Driven two-mode Jaynes–Cummings model with a Stark term and a Kerr term: sixth level of a sector

A doublet (σz = ±1, σ₊ = σ₋† = |↑⟩⟨↓|) couples to untruncated oscillators a and b. In units of a's quantum,
H = a†a + b†b + σz − 0.5σz a†a + 0.1a†²a² + 0.3(abσ₊ + a†b†σ₋) + 0.25(σ₊ + σ₋).
Enclose the sixth-lowest eigenvalue E among the states that H connects to |1,0,↓⟩ (one quantum in a, none in b).

Bounds are rounded outwards (lower ones down, upper ones up). Gaps and percentage errors come from the printed numbers.

abσ₊ annihilates |1,0,↓⟩, and σ₊ and a†b†σ₋ alternately generate |1,0,↓⟩, |1,0,↑⟩, |2,1,↓⟩, |2,1,↑⟩, |3,2,↓⟩, …. In this chain d(n) = ⟨n|H|n⟩ and β(n) = ⟨n−1|H|n⟩², counting sites from 0.
|j+1,j,↓⟩: d(2j) = (j+1) + j − 1 + 0.5(j+1) + 0.1j(j+1) = 0.1j² + 2.6j + 0.5, β(2j) = 0.09j(j+1).
|j+1,j,↑⟩: d(2j+1) = (j+1) + j + 1 − 0.5(j+1) + 0.1j(j+1) = 0.1j² + 1.6j + 1.5, β(2j+1) = 0.0625.
Thus d = 0.5, 1.5, 3.2, 3.2, 6.1, 5.1, 9.2, 7.2, … and β = 0, 0.0625, 0.18, 0.0625, 0.54, 0.0625, 1.08, 0.0625, ….

For any weight q > 0, a link can lower the energy by at most qψ(n)² + (β/q)ψ(n−1)², by a completed square. So H ≥ diag R, with R(n) = d(n) − q(n) − β(n+1)/q(n+1) and q(0) = 0. For the tail, q(2j) = 0.625(j+1) and q(2j+1) = 0.25 give, for n ≥ 1,
R(2j) = 0.1j² + 2.6j + 0.5 − 0.625(j+1) − 0.25 = 0.1j² + 1.975j − 0.375,
R(2j+1) = 0.1j² + 1.6j + 1.5 − 0.25 − 0.144(j+1) = 0.1j² + 1.456j + 1.106.
Beyond site 8, R(n) ≥ R(9) = 8.53 ≥ x = 6.313, so there the pivots of H − x, eliminated inwards by p(n) = d(n) − x − β(n+1)/p(n+1), are at least q(n). From q(9) = 0.25, rounding down:
p(8): 6.187 − 0.0625/0.25 → 5.937
p(7): 0.887 − 1.8/5.937 → 0.583
p(6): 2.887 − 0.0625/0.583 → 2.779
p(5): −1.213 − 1.08/2.779 → −1.602
p(4): −0.213 + 0.0625/1.602 → −0.174
p(3): −3.113 + 0.54/0.174 → −0.01
p(2): −3.113 + 0.0625/0.01 → 3.137
p(1): −4.813 − 0.18/3.137 → −4.871
p(0): −5.813 + 0.0625/4.871 → −5.801
With five negative pivots, Sylvester's law of inertia allows at most five levels below x, so E ≥ 6.313.

Cutting the chain after site 8 can only raise each level (Ritz). At x = 6.315, rounding up:
p(8): 6.185 → 6.185
p(7): 0.885 − 1.8/6.185 → 0.594
p(6): 2.885 − 0.0625/0.594 → 2.78
p(5): −1.215 − 1.08/2.78 → −1.603
p(4): −0.215 + 0.0625/1.603 → −0.176
p(3): −3.115 + 0.54/0.176 → −0.046
p(2): −3.115 + 0.0625/0.046 → −1.756
p(1): −4.815 + 0.18/1.756 → −4.712
p(0): −5.815 + 0.0625/4.712 → −5.801
Six are negative, so E < 6.315.

Likewise, with more digits and enough sites to converge, for levels 1 to 7:
level | uncoupled | lower | upper
1 | 0.5 | 0.4373 | 0.4374
2 | 1.5 | 1.4593 | 1.4594
3 | 3.2 | 2.8891 | 2.8892
4 | 3.2 | 3.4355 | 3.4356
5 | 5.1 | 4.8137 | 4.8138
6 | 6.1 | 6.3135 | 6.3136
7 | 7.2 | 6.8585 | 6.8586
Levels 6 and 7 stay at least 0.544 apart.

Levels 5 to 7 have the mean spacing D ≈ 1.02. Each row is a separate certificate, whose pivots keep more digits than the worked ones.
last site kept | lower (pivots) | upper (chain cut there) | gap/D | time
5 | 6.312 | 6.325 | 0.013 | 4 ms
6 | 6.31311 | 6.31391 | 7.8e-4 | 3 ms
7 | 6.31327 | 6.31370 | 4.2e-4 | 3 ms
8 | 6.3135822 | 6.3135893 | 7.0e-6 | 3 ms
9 | 6.31358855 | 6.31358871 | 1.6e-7 | 3 ms
10 | 6.3135886500 | 6.3135886515 | 1.5e-9 | 4 ms

The uncertified eigenvector's largest weights are 92.1% on |3,2,↓⟩, 5.2% on |2,1,↑⟩ and 2.2% on |3,2,↑⟩, with ⟨a†a⟩ ≈ 2.95, ⟨b†b⟩ ≈ 1.95 and ⟨σz⟩ ≈ −0.850. Second-order perturbation theory about site 4 gives 6.1 + 0.54/2.9 + 0.0625/1 ≈ 6.3487, which is too high by 3.4% of D.